Energy bounds for the spin-½ XXZ chain with bonds from the substitution A → AB, B → AAB

An infinite chain has spins Sₙ of length ½ (ħ = 1). A bond of type A adds −2 (SˣₙSˣₙ₊₁ + SʸₙSʸₙ₊₁) − SᶻₙSᶻₙ₊₁ to H, and one of type B adds SˣₙSˣₙ₊₁ + SʸₙSʸₙ₊₁ + 0.5 SᶻₙSᶻₙ₊₁. The letters are those of the infinite word that A → AB, B → AAB generates. Bound the ground-state energy per site, e.

Bounds are rounded outwards (lower ones down, upper ones up). Gaps come from the printed bounds.

The word begins ABAABABABAABABAABABAABAB. The letter counts transform by [[1, 2], [1, 1]], with leading eigenvalue 1 + √2, so A and B have frequencies 2 − √2 and −1 + √2. Counting longer words in the substituted ones gives theirs likewise. Share each term equally among the windows of three spins that hold it. H is the sum of the windows' operators, so e is at least the mean of their lowest levels.

bonds | frequency | operator | lowest level
AA | 3 − 2√2 | −(Sˣ₁Sˣ₂ + Sʸ₁Sʸ₂) − 0.5 Sᶻ₁Sᶻ₂ − (Sˣ₂Sˣ₃ + Sʸ₂Sʸ₃) − 0.5 Sᶻ₂Sᶻ₃ | (1 − √33)/8 ≈ −0.593070
AB | −1 + √2 | −(Sˣ₁Sˣ₂ + Sʸ₁Sʸ₂) − 0.5 Sᶻ₁Sᶻ₂ + 0.5 (Sˣ₂Sˣ₃ + Sʸ₂Sʸ₃) + 0.25 Sᶻ₂Sᶻ₃ | −0.500524
BA | −1 + √2 | 0.5 (Sˣ₁Sˣ₂ + Sʸ₁Sʸ₂) + 0.25 Sᶻ₁Sᶻ₂ − (Sˣ₂Sˣ₃ + Sʸ₂Sʸ₃) − 0.5 Sᶻ₂Sᶻ₃ | −0.500524

So e ≥ −0.5165.

On five spins equal shares give −0.4997. Shares may depend on the word, if they still add up along the chain. These optimized and rounded ones do better:

bonds | frequency | operator | lowest level
AABA | 3 − 2√2 | −0.25 (Sˣ₁Sˣ₂ + Sʸ₁Sʸ₂) − 0.05 Sᶻ₁Sᶻ₂ − 0.8 (Sˣ₂Sˣ₃ + Sʸ₂Sʸ₃) − 0.5 Sᶻ₂Sᶻ₃ + 0.3 (Sˣ₃Sˣ₄ + Sʸ₃Sʸ₄) + 0.25 Sᶻ₃Sᶻ₄ − 0.4 (Sˣ₄Sˣ₅ + Sʸ₄Sʸ₅) − 0.2 Sᶻ₄Sᶻ₅ | −0.5326
ABAA | 3 − 2√2 | −0.4 (Sˣ₁Sˣ₂ + Sʸ₁Sʸ₂) − 0.2 Sᶻ₁Sᶻ₂ + 0.3 (Sˣ₂Sˣ₃ + Sʸ₂Sʸ₃) + 0.25 Sᶻ₂Sᶻ₃ − 0.8 (Sˣ₃Sˣ₄ + Sʸ₃Sʸ₄) − 0.5 Sᶻ₃Sᶻ₄ − 0.25 (Sˣ₄Sˣ₅ + Sʸ₄Sʸ₅) − 0.05 Sᶻ₄Sᶻ₅ | −0.5326
ABAB | −4 + 3√2 | −0.4 (Sˣ₁Sˣ₂ + Sʸ₁Sʸ₂) − 0.2 Sᶻ₁Sᶻ₂ + 0.3 (Sˣ₂Sˣ₃ + Sʸ₂Sʸ₃) + 0.2 Sᶻ₂Sᶻ₃ − 0.6 (Sˣ₃Sˣ₄ + Sʸ₃Sʸ₄) − 0.3 Sᶻ₃Sᶻ₄ + 0.2 (Sˣ₄Sˣ₅ + Sʸ₄Sʸ₅) + 0.05 Sᶻ₄Sᶻ₅ | −0.4745
BAAB | 3 − 2√2 | 0.2 (Sˣ₁Sˣ₂ + Sʸ₁Sʸ₂) − 0.55 (Sˣ₂Sˣ₃ + Sʸ₂Sʸ₃) − 0.25 Sᶻ₂Sᶻ₃ − 0.55 (Sˣ₃Sˣ₄ + Sʸ₃Sʸ₄) − 0.25 Sᶻ₃Sᶻ₄ + 0.2 (Sˣ₄Sˣ₅ + Sʸ₄Sʸ₅) | −0.4491
BABA | −4 + 3√2 | 0.2 (Sˣ₁Sˣ₂ + Sʸ₁Sʸ₂) + 0.05 Sᶻ₁Sᶻ₂ − 0.6 (Sˣ₂Sˣ₃ + Sʸ₂Sʸ₃) − 0.3 Sᶻ₂Sᶻ₃ + 0.3 (Sˣ₃Sˣ₄ + Sʸ₃Sʸ₄) + 0.2 Sᶻ₃Sᶻ₄ − 0.4 (Sˣ₄Sˣ₅ + Sʸ₄Sʸ₅) − 0.2 Sᶻ₄Sᶻ₅ | −0.4745

So e ≥ −0.4901.

From above, cut the chain into blocks in symmetrized ground states, so that cut bonds average to zero. For example, open blocks have ground energies −0.750 for A, −0.625 for B, −1.656 for AAB, −1.639 for ABA and −1.500 for BAB. Optimized cuts give e ≤ −0.349 for blocks of up to 2 spins, −0.408 for 4, −0.425 for 6, −0.438 for 8, −0.448 for 10, −0.453 for 12 and −0.453 for 14. With up to six, the main blocks are BABAA (42.6% of the spins), ABAAB (42.6%) and ABAA (14.7%), which as rounded add up to 99.9%. After 8 substitutions A and B become blocks of 985 and 1393 spins that tile the chain with the frequencies of A and B. On them, matrix-product states of bond dimension 16 have energies of at most −462.71 and −654.46, so the mean energy over the mean length gives e ≤ −0.469.

In the optimized lower bounds below, each window may pass to the next any operator on their common spins, which can beat the shares printed above. A gap is the distance to −0.469, as a fraction of |e| ≈ 0.469.

spins | words | equal shares | gap | optimized | gap | time
3 | 3 | −0.5165 | 10% | −0.5165 | 10% | 0.07 s
4 | 4 | −0.537 | 14% | −0.516 | 10% | 0.2 s
5 | 5 | −0.4997 | 6.5% | −0.490 | 4.5% | 0.3 s
6 | 6 | −0.509 | 8.5% | −0.490 | 4.5% | 0.7 s
7 | 7 | −0.492 | 4.9% | −0.481 | 2.6% | 5 s

Hence −0.481 ≤ e ≤ −0.469. The lower bound comes from the optimized windows of seven spins in this table, by a separate certificate that is not printed.